Lower bounds from smaller clusters, for a biexciton with hole masses 12 and 1 and electron mass 1 in a plane

Four point charges move in a continuous plane, with H = Σ pᵢ²/2mᵢ + Σᵢ<ⱼ qᵢqⱼ/rᵢⱼ and ħ = 1. Particles 1 to 4 have charges +1, +1, −1, −1 and masses 12, 1, 1, 1. E is the bottom of the spectrum, at zero total momentum, with identical particles symmetric in space. Labels such as 13 name groups of particles. Bound E by splitting H.

Bounds are rounded outwards (lower ones down, upper ones up), with each ν in the sums over pairs rounded down. Gaps, and percentages of them, come from the printed numbers.

If H is split into pieces, E is at least the sum of their ground energies. An attraction −g/r with kinetic energy νk²/2, where the momentum k is conjugate to the separation, has the ground energy −2g²/ν. An isolated pair has ν = 1/mᵢ + 1/mⱼ:
attracting pairs | g | ν | energy alone
13, 14 | 1 | 13/12 | −24/13
23, 24 | 1 | 2 | −1

Drop the repulsions (12, 34) and divide each particle's kinetic energy equally among its attractions. Rounded down, the pairs get ν₁₃ = ν₁₄ = 13/24; ν₂₃ = ν₂₄ = 1, so E ≥ −2[2 × 1/(13/24) + 2 × 1/1] ≥ −11.385. Better, particle 1 gives 0.5 to 13 and 0.5 to 14; 2 gives 0.5 to 23 and 0.5 to 24; 3 gives 0.73 to 13 and 0.27 to 23; 4 gives 0.73 to 14 and 0.27 to 24. Then ν₁₃ = ν₁₄ = 0.7716; ν₂₃ = ν₂₄ = 0.77, and E ≥ −2[2 × 1/0.7716 + 2 × 1/0.77] ≥ −10.379.

At zero total momentum p₁ can be eliminated, and any combination Σcₙpₙ with cⱼ − cᵢ = 1 (and c₁ = 0) is conjugate to the separation of i and j. A semidefinite program picks
k₁₃ = 0.296p₂ + p₃ + 0.101p₄, ν₁₃ = 0.886
k₁₄ = 0.296p₂ + 0.101p₃ + p₄, ν₁₄ = 0.886
k₂₃ = −0.62p₂ + 0.38p₃ − 0.105p₄, ν₂₃ = 1.206
k₂₄ = −0.62p₂ − 0.105p₃ + 0.38p₄, ν₂₄ = 1.206
To three decimals, Σνk² is 1.082p₂² + 1.082p₃² + 1.082p₄² + 0.166p₂·p₃ + 0.166p₂·p₄ + 0.165p₃·p₄, and twice the kinetic energy is 1.083p₂² + 1.083p₃² + 1.083p₄² + 0.167p₂·p₃ + 0.167p₂·p₄ + 0.167p₃·p₄. Unrounded, the latter minus the former is positive semidefinite. So E ≥ −2[2 × 1/0.886 + 2 × 1/1.206] ≥ −7.832.

A triple can also keep part of a repulsion. Each takes a positive part of the kinetic form, which fixes its three ν (rounded here, with their shares of the isolated values; the rest of each is spent in triples that lack that pair). Its energy is at least inf (hφ)/φ for its Hamiltonian h and any φ > 0 (Barta). Here log φ is a polynomial of 255 terms in compactified distances, and Bernstein expansions verify the infimum. With optimized shares:
134: potential −0.63/r₁₃ − 0.63/r₁₄ + 0.75/r₃₄, with ν₁₃ = 0.5792 (53%), ν₁₄ = 0.5792 (53%), ν₃₄ = 0.6696 (33%). Its pair 13 alone would have −1.371, and the triple is above −1.4143.
234: potential −0.27/r₂₃ − 0.27/r₂₄ + 0.25/r₃₄, with ν₂₃ = 0.4765 (24%), ν₂₄ = 0.4765 (24%), ν₃₄ = 0.0492 (2.5%). Its pair 23 alone would have −0.3060, and the triple is above −0.4021.
123 (and likewise 124): potential −0.37/r₁₃ − 0.73/r₂₃ + 0.5/r₁₂, with ν₁₃ = 0.4690 (43%), ν₂₃ = 1.1905 (60%), ν₁₂ = 0.2467 (23%). Its pair 23 alone would have −0.8953, and the triple is above −0.9516.
So E ≥ −1.4143 − 0.4021 − 2 × 0.9516 ≥ −3.720.

From above, 200 correlated Gaussians give E ≤ −3.158, in ball arithmetic. Relative to that energy:
pieces | E ≥ | gap | seconds
pairs, equal shares | −11.385 | 261% | –
pairs, tuned shares | −10.379 | 229% | –
pairs, mixed momenta | −7.832 | 148% | 0.02
triples | −3.720 | 18% | 160
Thus −3.720 ≤ E ≤ −3.158, from the row for triples. Triples close 88% of the gap that pairs leave.

The rest is uncertified. The triples' own trial energies add up to −3.664, so up to about 10% of their gap comes from bounding them, and the rest from the splitting. With the repulsions dropped, the best triples would give about −7.46. In the Gaussian state the repulsion is 1.22 (12) and 1.30 (34), or 54% of the pairs' gap of 4.674. Each triple's mean in that state exceeds its bound. The last column is the loss, relative to |E|, of the best splitting without that triple and its copies.
triple | mean | excess, over all copies | loss without it
134 | −1.2516 | 0.1627 | 19%
234 | −0.2734 | 0.1287 | 6.6%
123 (×2) | −0.8167 | 0.2698 | 54%

The relaxations' optimal ⟨1/r⟩, beside the Gaussian state's:
pairs | coupling | pairs' optimum | triples' optimum | Gaussians
12 | +1 | dropped | 1.1 | 1.22
13, 14 | −1 | 4.51 | 2.8 | 2.74
23, 24 | −1 | 3.32 | 1.9 | 1.67
34 | +1 | dropped | 0.93 | 1.30